Weighted cluster bounds for the extended Hubbard model of poly(m-phenylene)

An infinite chain of C6H4 units is modelled by one π orbital on each of the sites A, B, C, D, E, F (carbon). Each cell's bonds, with the far end's cell offset in brackets, are of four types:
  α: A–B, B–C, with t = 2.4
  β: A–F, C–D, with t = 2.4
  γ: D–E, E–F, with t = 2.4
  δ: C–A(1), with t = 2.2
Coordination numbers are 3 for A and C, and 2 for B, D, E and F.

  H = Σ_bonds [−t T_ij + V q_i q_j] + Σ_sites (U/2) q_i²,

with T_ij = Σ_σ (c†_iσ c_jσ + h.c.) and q_i = n_i − 1. Here V = 5 and U = 11. Energies are in eV. There is n = 1 electron per site, and e is the ground-state energy per site. How well do clusters of 2 to 8 sites bound e from below?

Bounds are rounded outwards (lower ones down, upper ones up), and levels are rounded down unless marked “about”; a tiny safety margin can shift even round values. Unless stated otherwise, gaps and percentages come from the printed numbers.

Single bonds. Sharing each site's terms equally among its bonds writes H as a sum of two-site operators h.
  α, 2 per cell (1 = A, 2 = B): h = −2.4 T_12 + 5 q_1 q_2 + (11/6) q_1² + 2.75 q_2². With N = 0 to 4 electrons the lowest levels are 115/12, −0.1518, −5.0129, −0.1518 and 115/12.
  β, 2 per cell (1 = A, 2 = F): the same h as α.
  γ, 2 per cell (1 = D, 2 = E): h = −2.4 T_12 + 5 q_1 q_2 + 2.75(q_1² + q_2²). The levels are 10.5, 0.35, −4.5566, 0.35 and 10.5.
  δ, 1 per cell (1 = C, 2 = A): h = −2.2 T_12 + 5 q_1 q_2 + (11/6)(q_1² + q_2²). The levels are 26/3, −11/30, −2/3 − (2/15)√1114 ≥ −5.1169, −11/30 and 26/3.
The minima add, so e ≥ [2 × (−5.0129) + 2 × (−5.0129) + 2 × (−4.5566) − 5.1169]/6 ≥ −5.7137.

Upper bounds come from trial states. Uncorrelated sites, filled at random so as to minimize just the on-site terms, have energy 0. A Hartree–Fock state in a doubled cell (densities that differ by up to 1.41 on equivalent sites) gives e ≤ −1.8405. Matrix-product states of bond dimension 16, 40 and 100 give e ≤ −2.0265, −2.0857 and −2.0913. A gap is the distance from a lower bound to −2.0913, relative to the energy 2.0913 gained over the uncorrelated sites.

Anderson's clusters. Averaging a ground state over the lattice's symmetries keeps its energy and gives equivalent terms equal means. The equivalent sites are A ~ C and D ~ F. So if a cluster operator h has the same total coefficient, for each type of term, as one cell of H, then 6e = ⟨h⟩, which is at least the lowest level λ of h over all sectors of particle number and Sᶻ. Particle–hole symmetry makes a chemical potential unnecessary. A cluster's means refer to the lowest state of h, or to a mixture if there are several. Several clusters (I, II, …) may share h, and then their λ add. In equal sharing, each of them counts once for every symmetric copy that it has per cell. The table gives the lower bound on e when each total is shared equally, and when the shares are optimized. Sites are named by position, so B1 is site B of cell 1.
row | sites | shape | bonds | largest sector | equal weights | optimized | gap | seconds
(a) | A0 B0 F0; D0 E0 F0; C0 D0 A1 | path; path; path | 1α 1β; 2γ; 1β 1δ | 9 | −3.4892 | −3.2896 | 57% | 0.1
(b) | A0 E0 F0; B0 C0 A1; D0 E0 F0 | path; path; path | 1β 1γ; 1α 1δ; 2γ | 9 | −3.8818 | −3.2228 | 54% | 0.1
(c) | B0 C0 D0 A1; A0 D0 E0 F0; A0 B0 C0 D0 | star; path; path | 1α 1β 1δ; 1β 2γ; 2α 1β | 36 | −3.1125 | −2.5001 | 20% | 0.4
(d) | B0 C0 D0 E0 A1; A0 B0 D0 E0 F0; A0 B0 C0 D0 E0 | tree; path; path | 1α 1β 1γ 1δ; 1α 1β 2γ; 2α 1β 1γ | 100 | −2.9365 | −2.3925 | 14% | 0.7
(e) | B0 C0 D0 E0 A1; A0 C0 D0 E0 F0; A0 B0 C0 D0 A1 | tree; path; tree | 1α 1β 1γ 1δ; 2β 2γ; 2α 1β 1δ | 100 | −2.9620 | −2.3574 | 13% | 0.8
(f) | B0 C0 D0 E0 F0 A1; A0 B0 C0 D0 E0 F0 | tree; 6-ring | 1α 1β 2γ 1δ; 2α 2β 2γ | 400 | −2.6152 | −2.2664 | 8.4% | 0.9
(g) | A0 B0 C0 D0 E0 F0 A1 | 6-ring, one dangling site | 2α 2β 2γ 1δ | 1225 | −2.3784 | −2.1836 | 4.4% | 1
(h) | C0 A1 B1 C1 D1 E1 F1 A2 | 6-ring, two dangling sites | 2α 2β 2γ 2δ | 4900 | −2.4270 | −2.1319 | 1.9% | 7
With equal weights (h) loses to some smaller cluster. Optimized, (e) with 5 sites beats every equal-weight row.

Number the sites as listed, from 1. Row (a) has bonds α 12, β 13 in I, γ 12 23 in II and β 12, δ 13 in III. Its optimized weights round to
  h on I = −4.8 T_12 − 3.04 T_13 + 5.65 q_1² + 5.5 q_2² + 1.43 q_3² + 10 q_1 q_2 + 5.75 q_1 q_3.
  h on II = −4.8(T_12 + T_23)/2 + 7.32(q_1² + q_3²)/2 + 5.5 q_2² + 10(q_1 q_2 + q_2 q_3)/2.
  h on III = −1.76 T_12 − 2.2 T_13 + 4.94 q_1² + 0.41 q_3² + 2.25 q_2² + 4.25 q_1 q_2 + 5 q_1 q_3.
With 0, 1, 2, … electrons the lowest levels are about 28.33, 3.83, −10.317, −10.320, −10.317, 3.83, 28.33 on I; 22.82, 5.92, −2.68, −4.498, −2.68, 5.92, 22.82 on II; 16.85, 1.80, −4.921, −4.919, −4.921, 1.80, 16.85 on III. The proved minima give e ≥ [−10.3203 − 4.4981 − 4.9206]/6 ≥ −3.2899. A separate certificate, not shown, has less rounded coefficients, and its own minima over all particle numbers give −3.2896.

Row (b) has bonds β 13, γ 23 in I, α 12, δ 23 in II and γ 12 23 in III. Its optimized weights round to
  h on I = −4.8 T_13 − 4.8 T_23 + 1.26 q_1² + 11 q_3² + 5.5 q_2² + 10 q_1 q_3 + 10 q_2 q_3.
  h on II = −4.8 T_12 − 2.2 T_23 + 8.92 q_2² + 0.82 q_3² + 5.5 q_1² + 10 q_1 q_2 + 5 q_2 q_3.
  h on III = 0, so it is unused.
The levels are about 37.76, 4.42, −11.080, −11.079, −11.080, 4.42, 37.76 on I; 30.24, 3.95, −8.256, −8.258, −8.256, 3.95, 30.24 on II; 0.000, 0.000, 0.000, 0.000, 0.000, 0.000, 0.000 on III. The proved minima give e ≥ [−11.0798 − 8.2585 − 0.0001]/6 ≥ −3.2231. A separate certificate with less rounded coefficients gives −3.2228.

Row (f) has bonds α 12, β 23, γ 34 45, δ 26 in I and α 12 23, β 16 34, γ 45 56 in II. Its optimized weights round to
  h on I = −3.55 T_12 − 4.47 T_23 − 2.82 T_34 − 1.96 T_45 − 2.2 T_26 + 8.95 q_2² + 0.8 q_6² + 3.2 q_1² + 9.44 q_3² + 1.02 q_5² + 5.51 q_4² + 6.53 q_1 q_2 + 9.45 q_2 q_3 + 7.5 q_3 q_4 + 2.3 q_4 q_5 + 5 q_2 q_6.
  h on II = −1.25(T_12 + T_23)/2 − 0.33(T_16 + T_34)/2 − 0.02(T_45 + T_56)/2 + 1.25(q_1² + q_3²)/2 + 2.3 q_2² + 0.54(q_4² + q_6²)/2 − 0.01 q_5² + 3.47(q_1 q_2 + q_2 q_3)/2 + 0.55(q_1 q_6 + q_3 q_4)/2 + 0.2(q_4 q_5 + q_5 q_6)/2.
The levels are about 59.70, 26.11, 4.76, −6.58, −12.171, −12.168, −12.166, −12.168, −12.171, −6.58, 4.76, 26.11, 59.70 on I; 8.30, 2.30, 0.01, −0.67, −1.22, −1.431, −1.431, −1.431, −1.22, −0.67, 0.01, 2.30, 8.30 on II. The proved minima give e ≥ [−12.1710 − 1.4315]/6 ≥ −2.2671. A separate certificate with less rounded coefficients gives −2.2664.

Row (g) has bonds α 12 23, β 16 34, γ 45 56, δ 37. In its certificate, h is the sum over rows of the coefficient times the average of the operators.
operators | equal share | mean at equal shares (uncertified) | optimized coefficient, rounded
T_ij on α bonds, total −4.8:
  T_12 | 1/2 | 1.30 | −1.06
  T_23 | 1/2 | 1.03 | −3.74
T_ij on β bonds, total −4.8:
  T_16 | 1/2 | 1.19 | −0.6
  T_34 | 1/2 | 1.03 | −4.2
T_ij on γ bonds, total −4.8:
  T_45 | 1/2 | 1.26 | −2.85
  T_56 | 1/2 | 1.16 | −1.95
q_i² on A and C, total 11:
  q_1² | 1/3 | 0.45 | 0.86
  q_3² | 1/3 | 0.48 | 9
  q_7² | 1/3 | 0.19 | 1.14
q_i² on D and F, total 11:
  q_4² | 1/2 | 0.38 | 8.28
  q_6² | 1/2 | 0.39 | 2.72
q_i q_j on α bonds, total 10:
  q_1 q_2 | 1/2 | −0.28 | 2.36
  q_2 q_3 | 1/2 | −0.23 | 7.64
q_i q_j on β bonds, total 10:
  q_1 q_6 | 1/2 | −0.25 | 1.39
  q_3 q_4 | 1/2 | −0.22 | 8.61
q_i q_j on γ bonds, total 10:
  q_4 q_5 | 1/2 | −0.24 | 6.34
  q_5 q_6 | 1/2 | −0.22 | 3.66
The terms that leave no choice add −2.2 T_37 + 5.5 q_2² + 5.5 q_5² + 5 q_3 q_7.
The levels are about 68.00, 34.90, 14.06, 0.72, −6.95, −10.87, −13.103, −13.100, −13.103, −10.87, −6.95, 0.72, 14.06, 34.90, 68.00. The proved minimum gives e ≥ −13.1028/6 = −2.1838. A separate certificate with less rounded coefficients gives −2.1836. Equal weights let ⟨q_3²⟩ exceed ⟨q_7²⟩ by 0.29, and the optimum brings both to about 0.48.

Reweighting (g) gains 0.1948, or 68% of its gap at equal weights. By the unrounded bounds of separate runs, reweighting only q_i² gives 47% of that gain, only T_ij gives 16% and only q_i q_j gives 4%. Reweighting all but q_i² gives 16%, all but T_ij gives 65% and all but q_i q_j gives 85%.

The gap 0.0923 of (g) splits among the terms of H by the difference of their uncertified means:
term | coefficient per site | mean in the bound | in the best trial state | part of the gap
T_ij on α bonds | −0.8 | 1.1843 | 1.1647 | 0.0157
T_ij on β bonds | −0.8 | 1.0486 | 1.1462 | −0.0781
T_ij on γ bonds | −0.8 | 1.2111 | 1.2173 | −0.0050
T_ij on δ bonds | −11/30 | 0.7516 | 0.5019 | 0.0916
q_i² on A and C | 11/6 | 0.4813 | 0.4443 | −0.0678
q_i² on B | 11/12 | 0.4598 | 0.4234 | −0.0334
q_i² on D and F | 11/6 | 0.4217 | 0.4109 | −0.0198
q_i² on E | 11/12 | 0.4142 | 0.3967 | −0.0160
q_i q_j on α bonds | 5/3 | −0.3108 | −0.2626 | 0.0803
q_i q_j on β bonds | 5/3 | −0.2667 | −0.2541 | 0.0210
q_i q_j on γ bonds | 5/3 | −0.2639 | −0.2477 | 0.0270
q_i q_j on δ bonds | 5/6 | −0.2486 | −0.1564 | 0.0768

Result: −2.1319 ≤ e ≤ −2.0913 eV, a gap of 1.9%. The lower bound comes from row (h), by a separate certificate that is not shown. The best mean-field energy found, −1.8405, is too high by 0.2508 to 0.2914.